Choosing moments to bound the energy of a seven-site cluster with 13 bonds in the Hubbard model

The seven sites have one orbital each, and the 13 bonds are 1–2–…–7, 1–7, 2–4, 2–6, 2–7, 3–7, 4–6 and 4–7. The Hamiltonian is H = −t Σ hᵢⱼ + U Σ nᵢ↑nᵢ↓, where hᵢⱼ = Σσ (c†ᵢσ cⱼσ + h.c.) hops along a bond. Here t = −1 and U = 6, so energies are in units of |t|.

E₀ is the lowest energy of this finite lattice model with six electrons. Which of 10 families of constraints raise a lower bound on it most cheaply?

Bounds are rounded outwards (lower ones down, upper ones up), and in the table of candidates, shares between 1.5% and 2% are rounded down. Unless stated otherwise, gaps and percentages come from the printed numbers.

The one-electron levels are −2.145, −1.479, −1, −0.710, 0.206, 1.062 and 4.067, so six free electrons close a shell below a gap of 0.290, at a total of −9.25. With the interaction, the best determinant found, with Sᶻ = 1, gives E₀ ≤ −4.74942, and a Lanczos vector of spin 0 over 1225 determinants gives E₀ ≤ −5.30829. Their difference, 0.55887, serves as the correlation energy.

A ground state makes the matrix ⟨A†B⟩ positive semidefinite for A, B in any list of operators, and has ⟨A†(Σnᵢ − 6)⟩ = 0, so the least ⟨H⟩ under these conditions is a lower bound. The first list has 1, cᵢσ, nᵢ, nᵢ↑nᵢ↓, cᵢ↑cᵢ↓, the spins Sᵢ and their adjoints. Averaging over spin rotations and the symmetry (2↔7) leaves 123 unknown moments, and the bound is −8.94252. No state has the optimal moments found. They make site 4 empty, single and double with probabilities p₀ = 0.000, p₁ = 1.000 and p₂ = 0.000, for which Cauchy–Schwarz limits √(⟨h₂₄⟩² + ⟨h₃₄⟩² + ⟨h₄₅⟩² + ⟨h₄₆⟩² + ⟨h₄₇⟩²) to √(8p₁)(√p₀ + √p₂) = 0.00, yet they have √(0.310² + 1.267² + 1.240² + 0.365² + 0.310²) = 1.86.

At site 3 the equations of motion are
  [c₃↑, H] = c₂↑ + c₄↑ + c₇↑ + 6n₃↓c₃↑,
  [n₃↓c₃↑, H] = 6n₃↓c₃↑ + (n₃↓c₂↑ − S⁻₃c₂↓ + c†₂↓c₃↑c₃↓) + (n₃↓c₄↑ − S⁻₃c₄↓ + c†₄↓c₃↑c₃↓) + (n₃↓c₇↑ − S⁻₃c₇↓ + c†₇↓c₃↑c₃↓).
They suggest some of these 10 candidates, each taken together with adjoints, spin-rotated images and i ↔ j:
- Hubbard operators: nᵢ↓cᵢ↑ on the 7 sites
- bond hops: c†ᵢσ cⱼσ′ on the 13 bonds
- spin-dressed electrons: Sᶻᵢcⱼ↑ + S⁻ᵢcⱼ↓ on the 13 bonds
- charge-dressed electrons: nᵢcⱼ↑ on the 13 bonds
- pair-dressed holes: c†ⱼ↓cᵢ↑cᵢ↓ on the 13 bonds
- electron triples: cᵢ↑cᵢ↓cⱼ↑ on the 13 bonds
- distant spin dressings: Sᶻᵢcₖ↑ + S⁻ᵢcₖ↓ on the 7 pairs i, k two bonds apart
- distant charge dressings: nᵢcₖ↑ on the 7 pairs i, k two bonds apart
- three-site density matrices: ρ ⪰ 0 on the 23 connected triples
- stationarity conditions: ⟨[H, A†B]⟩ = 0, true of any eigenstate, for A and B of the form cᵢ↑ or nᵢ↓cᵢ↑

Each round tries every candidate left. The table gives the share of the remaining gap that it closes, and in brackets the moments that it adds. Of those that close at least 2% and a third of the round's largest share, the best per added moment is kept. A row ends when its family is kept. We stop after six rounds. Figures for sets whose bounds aren't printed use unrounded values.

candidate | round 1 | round 2 | round 3 | round 4 | round 5 | round 6
Hubbard operators | 63% (47)
bond hops | 61% (243) | 21% (226) | 3% (168) | 1% (139) | 1% (98) | 0.1% (90)
spin-dressed electrons | 0% (254) | 71% (275)
charge-dressed electrons | 22% (236) | 28% (257) | 21% (378) | 19% (439)
pair-dressed holes | 23% (224) | 7% (284) | 14% (393) | 12% (463) | 19% (584) | 21% (654)
electron triples | 0% (248) | 1.5% (230) | 0.4% (205) | 0.1% (205) | 3% (180) | 3% (180)
distant spin dressings | 0% (123) | 14% (149) | 19% (268)
distant charge dressings | 1% (121) | 2% (147) | 1% (302) | 3% (306) | 12% (179)
three-site density matrices | 62% (960) | 54% (916) | 22% (747) | 19% (715) | 14% (581) | 14% (581)
stationarity conditions | 0% (61) | 1% (45) | 1% (45) | 1% (45) | 1% (45) | 0.2% (45)

round | added | moments | largest block | seconds for the kept set | E₀ ≥ | gap/correlation energy
1 | Hubbard operators | 170 | 12 | 0.03 | −6.63597 | 238%
2 | spin-dressed electrons | 445 | 29 | 0.1 | −5.68831 | 68%
3 | distant spin dressings | 713 | 41 | 0.5 | −5.61511 | 55%
4 | charge-dressed electrons | 1152 | 58 | 1.4 | −5.55579 | 44%
5 | distant charge dressings | 1331 | 66 | 2.5 | −5.52731 | 39%
6 | pair-dressed holes | 1985 | 83 | 7.6 | −5.48075 | 31%

The spin-dressed electrons work together with the Hubbard operators: they raise the bound by under 0.001 in round 1, but by 0.94766 in round 2. Once the Hubbard operators are in, the gain from bond hops falls from 2.217 to 0.283. Leaving one family out of the final set multiplies its gap by 3.1 (Hubbard operators), 2.9 (spin-dressed electrons), 1.28 (distant spin dressings), 1.45 (charge-dressed electrons), 1.16 (distant charge dressings) and 1.27 (pair-dressed holes).

Here are some uncertified moments of the optima found, beside the symmetry-averaged trial state's. Spin correlations are left out where the energy needn't fix them yet.

moment | round 1 | round 2 | round 6 | trial state
⟨n₁⟩ | 0.877 | 0.898 | 0.908 | 0.947
⟨n₂⟩ | 0.849 | 0.853 | 0.851 | 0.862
⟨n₃⟩ | 0.905 | 0.834 | 0.834 | 0.812
⟨n₄⟩ | 0.855 | 0.862 | 0.866 | 0.873
⟨n₅⟩ | 0.817 | 0.858 | 0.860 | 0.836
⟨n₁↑n₁↓⟩ | 0.020 | 0.024 | 0.025 | 0.031
⟨n₂↑n₂↓⟩ | 0.013 | 0.032 | 0.032 | 0.036
⟨n₃↑n₃↓⟩ | 0.024 | 0.024 | 0.022 | 0.025
⟨n₄↑n₄↓⟩ | 0.021 | 0.050 | 0.054 | 0.071
⟨n₅↑n₅↓⟩ | 0.018 | 0.024 | 0.023 | 0.021
⟨h₁₂⟩ | −0.765 | −0.666 | −0.631 | −0.614
⟨h₂₃⟩ | −0.565 | −0.463 | −0.457 | −0.428
⟨h₂₄⟩ | −0.332 | −0.341 | −0.365 | −0.374
⟨h₂₆⟩ | −0.459 | −0.519 | −0.515 | −0.536
⟨h₂₇⟩ | −0.353 | −0.342 | −0.303 | −0.277
⟨S₁·S₂⟩ | – | −0.267 | −0.247 | −0.365
⟨S₂·S₃⟩ | – | −0.008 | −0.006 | 0.039
⟨S₂·S₄⟩ | – | 0.032 | 0.026 | 0.025
⟨S₂·S₆⟩ | – | −0.104 | −0.097 | −0.205

The mean occupations per one-electron orbital, each rounded on its own, are:

level | round 1 | round 2 | round 6 | trial state
−2.145 | 1.720 | 1.696 | 1.648 | 1.666
−1.479 | 1.434 | 1.520 | 1.505 | 1.587
−1.000 | 1.026 | 1.024 | 1.002 | 1.000
−0.710 | 1.139 | 1.032 | 1.014 | 0.926
0.206 | 0.595 | 0.406 | 0.476 | 0.446
1.062 | 0.086 | 0.246 | 0.276 | 0.277
4.067 | 0.001 | 0.077 | 0.079 | 0.098

With the multipliers checked in interval arithmetic, the families kept give −5.48075 ≤ E₀ ≤ −5.30829. For other values of U, here is the bracket with the first list and Hubbard operators, and the share of it that one more family closes.

U | −8 | −2 | 1 | 2 | 4 | 8 | 16
E₀ ≤ | −27.336 | −12.903 | −7.898 | −7.051 | −5.950 | −4.909 | −4.347
E₀ ≥ | −28.275 | −13.215 | −8.220 | −7.643 | −6.982 | −6.423 | −6.038
bond hops | 24% | 39% | 38% | 31% | 24% | 19% | 16%
spin-dressed electrons | 20% | 46% | 68% | 68% | 71% | 71% | 75%
charge-dressed electrons | 69% | 58% | 30% | 27% | 26% | 31% | 44%
pair-dressed holes | 29% | 30% | 18% | 12% | 9% | 6% | 3%
electron triples | 0% | 0% | 0% | 0% | 0.1% | 4% | 15%
distant spin dressings | 2% | 11% | 20% | 12% | 12% | 14% | 12%
distant charge dressings | 7% | 12% | 6% | 3% | 2% | 2% | 2%
three-site density matrices | 60% | 55% | 55% | 52% | 52% | 56% | 67%
stationarity conditions | 1% | 1% | 1% | 1% | 1% | 1% | 1%